Carrying a lower bound's operators from one geometry to the next: 5 electrons in 5 orbitals of CH₂=N···H···BeH with H1 1.42 Å from N and 1.40 Å from Be

The reacting complex CH₂=N···H···BeH, with H1 1.42 Å from N and 1.40 Å from Be, in a straight line. It lies in the xy plane. Bond lengths in Å: N–C 1.25. We keep 5 electrons in 5 localized ROHF/6-31G* orbitals of the doublet, and freeze the other 16. Filled in the mean field: 1 = σ(N–H1–Be), 2 = πz(N–C). Half filled: 3 = p(N) − sp(Be). Empty: 4 = πz*(N–C), 5 = σ*(H1–Be).

Let a_p and b_p remove an up and a down electron from orbital p, and E_pq = a_p†a_q + b_p†b_q. Then H = Σ h_pq E_pq + ½ Σ (pq|rs) (E_pq E_rs − δ_qr E_ps) is defined by these rounded integrals, with h_pq = h_qp and (pq|rs) = (qp|rs) = (rs|pq). Any others are set to zero. That can drop small repulsion integrals, apart from their mean field, which we add to h. With that and the rounding, this H is only a model of the active space. Energies are in millihartree.
h11 = −1971, h22 = −1944, h33 = −1874, h44 = −1595, h55 = −1114, h13 = −245, h15 = −199, h24 = −256, h35 = 178
(11|11) = 532, (11|22) = 285, (11|33) = 379, (11|44) = 279, (11|55) = 529, (22|22) = 505, (22|33) = 429, (22|44) = 507, (22|55) = 270, (33|33) = 512, (33|44) = 429, (33|55) = 363, (44|44) = 541, (44|55) = 266, (55|55) = 568
(12|12) = 5, (13|13) = 84, (14|14) = 4, (15|15) = 122, (23|23) = 16, (24|24) = 152, (25|25) = 3, (34|34) = 14, (35|35) = 48, (45|45) = 4
(11|13) = −33, (11|15) = 118, (11|24) = 58, (11|35) = −14, (22|13) = 94, (22|15) = 14, (22|24) = 41, (22|35) = −80, (33|13) = 96, (33|15) = 23, (33|24) = 111, (33|35) = −88, (44|13) = 96, (44|15) = 12, (44|24) = 20, (44|35) = −82, (55|13) = −35, (55|15) = 145, (55|24) = 58, (55|35) = −14
(12|14) = 4, (12|23) = 7, (12|25) = −3, (12|34) = 7, (12|45) = −3, (13|15) = −3, (13|24) = 37, (13|35) = −52, (14|23) = 6, (14|25) = −2, (14|34) = 7, (14|45) = −3, (15|24) = 4, (15|35) = −20, (23|25) = −5, (23|34) = 14, (23|45) = −5, (24|35) = −34, (25|34) = −5, (25|45) = 3, (34|45) = −6

E₀ is the lowest energy of this finite-basis H for 5 electrons with total spin 1/2. ⟨H⟩ is linear in the moments γ_pq = ⟨E_pq⟩ and Γ(pq|rs) = ⟨E_pq E_rs⟩ − δ_qr γ_ps, the spin-free one- and two-electron reduced density matrices (RDMs). As H is real, we can take the state to be real, with γ_pq = γ_qp and Γ(pq|rs) = Γ(rs|pq) = Γ(qp|sr). Minimizing ⟨H⟩ over all values of the moments that meet a chosen set of necessary conditions is a semidefinite program, and gives a lower bound (the variational 2-RDM method, or bootstrap).

Our operators are the excitations E_pq, the triplet excitations M_pq = √6 b_p†a_q, the singlet pairs S_pq = b_q a_p + b_p a_q, the triplet pairs T_pq = √6 a_q a_p, the hole pairs S† and T†, and c_p = √2 a_p and c†. The square roots only clear fractions. Averaging a state over all directions of its spin leaves γ and Γ unchanged, so we always do so, for trial states too. Then γ and Γ determine the averages of our operators' products.

The N-representability conditions that we impose are:
- Sum rules, two for the number of electrons and one for the total spin: Σ γ_pp = 5, Σ_r Γ(pq|rr) = 4γ_pq and Σ Γ(pq|qp) = −4.
- Box bounds: 0 ≤ γ_pp ≤ 2, 0 ≤ Γ(pp|qq) ≤ 4, and any other γ is within ±1 and Γ within ±2.
- ⟨A†A⟩ ≥ 0 for each single operator A above.
- The square O†O has ⟨O†O⟩ ≥ 0 for every real combination O of the operators in a chosen basis, so that their moment matrix ⟨A†B⟩ is positive semidefinite. It has a block for each type of operator, and the constant 1 counts as type E. Complete blocks give the P (S, T), Q (S†, T†) and G (E, M) conditions.

This H is small enough to diagonalize, so we do that first. To make a trial state, we take the main kets of the exact lowest state, and optimize and round their amplitudes. This trial state, which we don't normalize, gives an upper bound. In its kets, pq creates the singlet pair a_p†b_q† + a_q†b_p†, pp creates a_p†b_p†, and a lone p creates a_p†.
ψ = 100|11 22 3⟩ − 20|11 44 3⟩ − 8|22 55 3⟩ − 7|22 35 1⟩ + 6|11 34 2⟩ − 3|15 22 3⟩ + 3|24 33 1⟩ + 2|11 22 5⟩ + 2|11 24 3⟩ + 2|11 24 5⟩ − 2|22 55 1⟩ + 2|44 55 3⟩ + |35 44 1⟩
Its energy is U ≈ −6070.252, and its correlation energy, counted from its first ket, is 49. The orbitals hold 1.98, 1.92, 1.00, 0.08 and 0.02 electrons. By the gap we mean U minus the lower bound, and by a gain or loss a rise or fall of the lower bound. We also solve with complete blocks beforehand, and use that bound and E₀ to judge our progress and decide when to stop.

We start from the 68 operators that come nearest to annihilating ψ, and add 5 by a quick search that, after each solve, takes the candidate with the highest estimated gain per operator. That gives this basis:
Block E: all but the constant, E11, E22, E31, E32, E33, E41, E51 and E52
Block M: all but M31, M32, M33, M41, M42, M43, M52 and M53
Block S: all but S11, S12, S13, S22 and S23
Block S†: all but S35†, S44†, S45† and S55†
Block T: all but T12, T13 and T23
Block T†: all but T34†, T35† and T45†
Block c: c4, c5
Block c†: c1†, c2†
The bound is then −6219.3.

At each step we look for single operators or small groups that would rule out the current minimizer, and shortlist them, mainly by cheap estimates that use ψ. We try each candidate by solving again, and keep the one that raises the bound most per operator. Those that we show or work through are picked afterwards: the winner, and a sample that favours large gains and violations. Choices are made before rounding, and ties or very near ties are broken arbitrarily. Gains, losses and computed bounds follow from the rounded gaps, so a very small gain or loss shows as zero. Moments, matrix entries, weights and other diagnostics are each rounded from unrounded values, so they can disagree in the last digits, or show as zero when small. Numbers are computed in floating point unless they are called proved. Proved bounds are rounded outwards, and the windows between them come from the printed numbers, as do percentages. By the minimizer we mean the optimal moments, taken near their analytic centre if they aren't unique.

The dual solution is a certificate: it writes ⟨H⟩ as the bound plus nonnegative terms, such as weighted squares. A term's slack is its value in ψ, so the slacks add up to the gap and show where the bound, or ψ, falls short. In a tight certificate, an operator's square can therefore have a large weight only if the operator nearly annihilates ψ. A certificate's split into squares isn't unique, so squares that we quote in different places can come from different splits. In tables, O combines the new operators, and perhaps some already in the basis, so that its square has a negative average at the minimizer.

Step 1. The gap is 149.0. We try 31 candidates, and show 10.
add | O | ⟨O†O⟩ | in ψ | gain
M32 | M25 + 0.8 M32 | −8.0 | 1.8 | 19.6
M41 | M14 − 0.7 M41 | −5.9 | 2.8 | 8.0
M52 | M25 − 0.7 M52 | −6.2 | 2.8 | 22.7
S11 | S44 + 0.7 S11 | −4.1 | 2.1 | 42.0
S13 | S35 + S55 − 0.8 S13 | −1.1 | 0.45 | 17.9
S22 | S55 + 0.7 S22 | −4.1 | 1.9 | 42.6
S23 | S34 + 0.5 S23 | −0.29 | 0.18 | 4.4
S35† | S22† − 0.9 S35† | −6.3 | 1.0 | 38.9
S44† | S11† + 0.7 S44† | −3.8 | 1.9 | 36.2
S55† | S22† + 0.7 S55† | −4.1 | 2.1 | 42.6
We keep S22, which takes a singlet pair from πz(N–C). To see why S44 and S22 go together, note that S44|11 44 3⟩ = S22|11 22 3⟩. These kets have amplitudes −20 and 100 in ψ, so they cancel in S44 + 0.2 S22. Its square averages to 0.0004 in ψ, against 0.15 for S44 alone. The new certificate has S22 in the square of S44 + 0.35 S22 − 0.13 S35 + 0.11 S33 + …, with weight 56, and its cross terms with S22 supply 78 of the coefficient 152 of Γ(24|24) in ⟨H⟩.

Step 2. The gap is 106.4. We try 30 candidates, and show 8.
Terms with most slack, taking at most one from each block: the square of M15 − 0.41 M51 − 0.28 M11 − 0.23 M35 + … with weight 47 has 30; the square of E13 + 0.57 E24 − 0.52 E53 − 0.41 E35 + … with weight 99 has 25; 4.0(2 + Γ(14|14)) has 8.
add | O | ⟨O†O⟩ | in ψ | gain
E22 | E24 − 0.4 E55 + 0.3 E42 + 0.2 E22 | −0.13 | 0.16 | 7.8
E31 | E35 − 0.9 E31 − 0.8 E15 | −0.63 | 0.63 | 26.1
E41 | E14 + 0.7 E41 | −2.0 | 0.93 | 8.2
M41 | M14 − 0.7 M41 | −5.8 | 2.8 | 8.1
S11 | S44 + 0.8 S11 | −4.3 | 2.7 | 41.3
S44† | S11† + 0.7 S44† | −3.7 | 1.9 | 28.7
S55† | S11† − 0.6 S13† + 0.4 S55† | −0.59 | 0.39 | 33.8
T13 | T15 − 0.3 T13 | −0.17 | 0.25 | 2.7
We keep S11, which takes a singlet pair from σ(N–H1–Be). The new certificate has S11 in the square of S55 + 0.52 S35 − 0.25 S15 + 0.22 S11 + …, with weight 76, and its cross terms with S11 supply 66 of the coefficient 122 of Γ(15|15) in ⟨H⟩.

Steps 3 to 8, showing only what we keep:
step | gap | add | O | ⟨O†O⟩ | in ψ | gain
3 | 65.1 | E31 | E35 − 0.4 E31 | −0.13 | 0.087 | 14.6
4 | 50.5 | S44† | S22† + 0.3 S44† | −0.26 | 0.039 | 14.5
5 | 36.0 | S55† | S11† + 0.2 S55† | −0.085 | 0.057 | 10.2
6 | 25.83 | E22, E33 | E24 + 0.8 E33 − 0.4 E22 − 0.4 E44 + 0.2 E42 | −0.10 | 0.006 | 3.91
7 | 21.92 | M42 | M15 − M24 + 0.3 M42 − 0.2 M51 | −0.57 | 0.19 | 2.01
8 | 19.91 | E32 | E34 + 0.3 E32 | −0.071 | 0.070 | 2.07

With 9 operators added, the gap is 17.84. We stop here, and accept this gap against the 7.29 that complete blocks would leave. We try removing each operator in turn, and drop 31 that add little. We keep these, with a gap of 18.85:
Block E: all but the constant, E11, E21, E41, E51, E52 and E54
Block M: M11, M13, M15, M22, M24, M35, M42, M51, M55
Block S: all but S12, S13, S23, S24, S25 and S34
Block S†: S11†, S13†, S15†, S22†, S24†, S33†, S44†, S55†
Block T: T15, T24, T35
Block T†: T13†, T15†, T24†

The sum-of-squares certificate for the conditions that we chose, rounded to rational numbers and verified in exact arithmetic, proves E₀ ≥ −6089.11. These are some of its main squares:
weight | operator | slack
152 | E24 + 0.28 E33 − 0.25 E35 + 0.25 E13 + … | 1.0
117 | E13 − 0.67 E35 + 0.3 E15 − 0.2 E53 + … | 3.4
37 | S44 + 0.22 S22 − 0.08 S35 + 0.08 S33 + … | 0.1
34 | S22† + 0.21 S44† + 0.13 S13† + 0.08 S33† + … | 0.05
Since E35 takes an electron from the nearly empty σ*(H1–Be), it nearly annihilates ψ, and its square averages to only 0.020 there.
Note that E13|22 35 1⟩ = −E53|11 22 3⟩ and E13|15 22 3⟩ = −E53|11 22 3⟩. In ψ, |22 35 1⟩, |15 22 3⟩ and |11 22 3⟩ have amplitudes −7, −3 and 100, so they cancel in E13 − 0.1 E53. Its square averages to 0.0067 in ψ, against 0.018 for E13 alone.
Since S35 takes an electron from the nearly empty σ*(H1–Be), it nearly annihilates ψ, and its square averages to only 0.018 there.

With the trial state, we have proved −6089.11 ≤ E₀ ≤ −6070.25, a window of 18.86, or 38% of ψ's correlation energy. Our earlier diagonalization gave E₀ ≈ −6071.26, so the lower bound is off by 17.85 and the upper by 1.01.

The next geometry: 5 electrons in 5 orbitals of CH₂=N···H···BeH with H1 1.72 Å from N and 1.32 Å from Be. The orbitals are now 1 = σ(H1–Be), 2 = πz(N–C), 3 = p(N), 4 = πz*(N–C), 5 = σ*(H1–Be). We number each geometry's orbitals to match the last as well as we can, by their names, integrals and mean-field density, and carry each operator over by those numbers. H now has these integrals:
h11 = −1781, h22 = −1887, h33 = −1898, h44 = −1541, h55 = −972, h13 = −137, h15 = −218, h24 = −233, h35 = 83
(11|11) = 557, (11|22) = 232, (11|33) = 291, (11|44) = 228, (11|55) = 534, (22|22) = 506, (22|33) = 470, (22|44) = 508, (22|55) = 223, (33|33) = 606, (33|44) = 472, (33|55) = 280, (44|44) = 541, (44|55) = 219, (55|55) = 553
(13|13) = 31, (15|15) = 127, (23|23) = 18, (24|24) = 153, (34|34) = 16, (35|35) = 17
(11|13) = −47, (11|15) = 112, (11|24) = 38, (11|35) = 5, (22|13) = 56, (22|15) = 28, (22|24) = 40, (22|35) = −47, (33|13) = 75, (33|15) = 41, (33|24) = 126, (33|35) = −64, (44|13) = 57, (44|15) = 27, (44|24) = 21, (44|35) = −48, (55|13) = −41, (55|15) = 133, (55|24) = 37, (55|35) = 2
(12|23) = 4, (12|34) = 3, (13|15) = 2, (13|24) = 21, (13|35) = −17, (14|23) = 3, (14|34) = 3, (15|24) = 9, (15|35) = −18, (23|25) = −3, (23|34) = 16, (23|45) = −3, (24|35) = −19, (25|34) = −3, (34|45) = −3

As before, we first diagonalize H, solve with complete blocks, and make a trial state:
ψ = 100|11 22 3⟩ − 20|11 44 3⟩ − 8|22 55 3⟩ + 7|11 34 2⟩ + 3|11 24 3⟩ − 2|22 35 1⟩ − 2|22 55 1⟩ + 2|24 33 1⟩ + 2|44 55 3⟩ + |11 24 5⟩
Its energy is U ≈ −5815.010, and its correlation energy, counted from its first ket, is 45. The orbitals hold 1.99, 1.92, 1.00, 0.08 and 0.01 electrons.

With the same 51 operators, the bound is −5828.18 and the gap is 13.17. This is what removing some of them would lose, for the last H and for this one:
operator | loss before | loss now
E25 | 4.71 | 2.03
M13 | 5.05 | 1.61
S35 | 2.52 | 2.67
S22† | 7.63 | 3.12
S33† | 4.94 | 2.36
S44† | 4.86 | 1.57
T35 | 6.31 | 6.95

Step 1. The gap is 13.17. We try 26 candidates, and show 10.
Terms with most slack: the square of E13 + 0.87 E15 + 0.72 E24 − 0.48 E35 + … with weight 45 has 3.9.
The off-diagonal moments that lower the minimizer's energy most, relative to ψ, are γ13 = 0.05 (0.00 in ψ; coefficient −274 in ⟨H⟩, counting every term with this moment), Γ(22|35) = 0.13 (0.00 in ψ; coefficient −94 in ⟨H⟩), Γ(24|33) = −0.029 (−0.008 in ψ; coefficient 252 in ⟨H⟩) and Γ(15|15) = −0.20 (−0.16 in ψ; coefficient 127 in ⟨H⟩).
add | O | ⟨O†O⟩ | in ψ | gain
E21 | E45 + 0.3 E21 − 0.3 E23 | −0.0050 | 0.025 | 0.06
E41 | E25 − 0.1 E41 | −0.0089 | 0.020 | 0.11
E51 | E24 + 0.8 E15 + 0.3 E42 + 0.2 E51 | −0.074 | 0.059 | 2.54
E54 | E54 + 0.9 E34 | −0.11 | 0.12 | 0.23
M33 | M24 − 0.2 M42 − 0.1 M33 | −0.045 | 0.0066 | 1.15
M44 | M35 − M44 | −0.44 | 0.042 | 0.38
M53 | M24 + 0.6 M13 + 0.3 M11 − 0.2 M42 + 0.1 M53 | −0.013 | 0.048 | 0.10
S13 | S55 + 0.7 S35 − 0.2 S13 + 0.1 S11 | −0.037 | 0.023 | 0.65
S12†, S14† | S14† − 0.6 S12† | −0.020 | 0.014 | 0.04
S23†, S34† | S23† + 0.3 S34† | −0.043 | 0.066 | 0.16
We keep E51, which moves an electron from σ(H1–Be) to σ*(H1–Be).

With 1 operator added, the gap is 10.63. We stop here, and accept this gap against the 4.91 that complete blocks would leave. We try removing each operator in turn, and drop M22, M55, S14, S45 and T24†, which add little. The gap is then 10.98.

The sum-of-squares certificate for the conditions that we chose, rounded to rational numbers and verified in exact arithmetic, proves E₀ ≥ −5826.00. These are some of its main squares:
weight | operator | slack
214 | E24 + 0.31 E33 + 0.23 E42 − 0.15 E22 + … | 1.0
144 | S11† − 0.33 S13† + 0.24 S15† + 0.11 S55† + … | 0.5
132 | S55 + 0.22 S35 + 0.09 S11 + … | 0.5
27 | S44 + 0.22 S22 + 0.13 S33 − 0.12 S35 + … | 0.1
Note that E24|11 44 3⟩ = E42|11 22 3⟩. These kets have amplitudes −20 and 100 in ψ, so they cancel in E24 + 0.2 E42. Its square averages to 0.0022 in ψ, against 0.078 for E24 alone.

With the trial state, we have proved −5826.00 ≤ E₀ ≤ −5815.00, a window of 11.00, or 24% of ψ's correlation energy. Our earlier diagonalization gave E₀ ≈ −5815.75, so the lower bound is off by 10.25 and the upper by 0.75.

Here is a summary, with the gap that each H has if we give it the final basis, or complete blocks:
H1–N minus H1–Be in Å | gap at first | added | dropped | kept | gap then | with the final basis | with complete blocks
0.02 | 149.0 | 9 | 31 | 51 | 18.85 | 43.2 | 7.29
0.4 | 13.17 | 1 | 5 | 47 | 10.98 | 10.98 | 4.91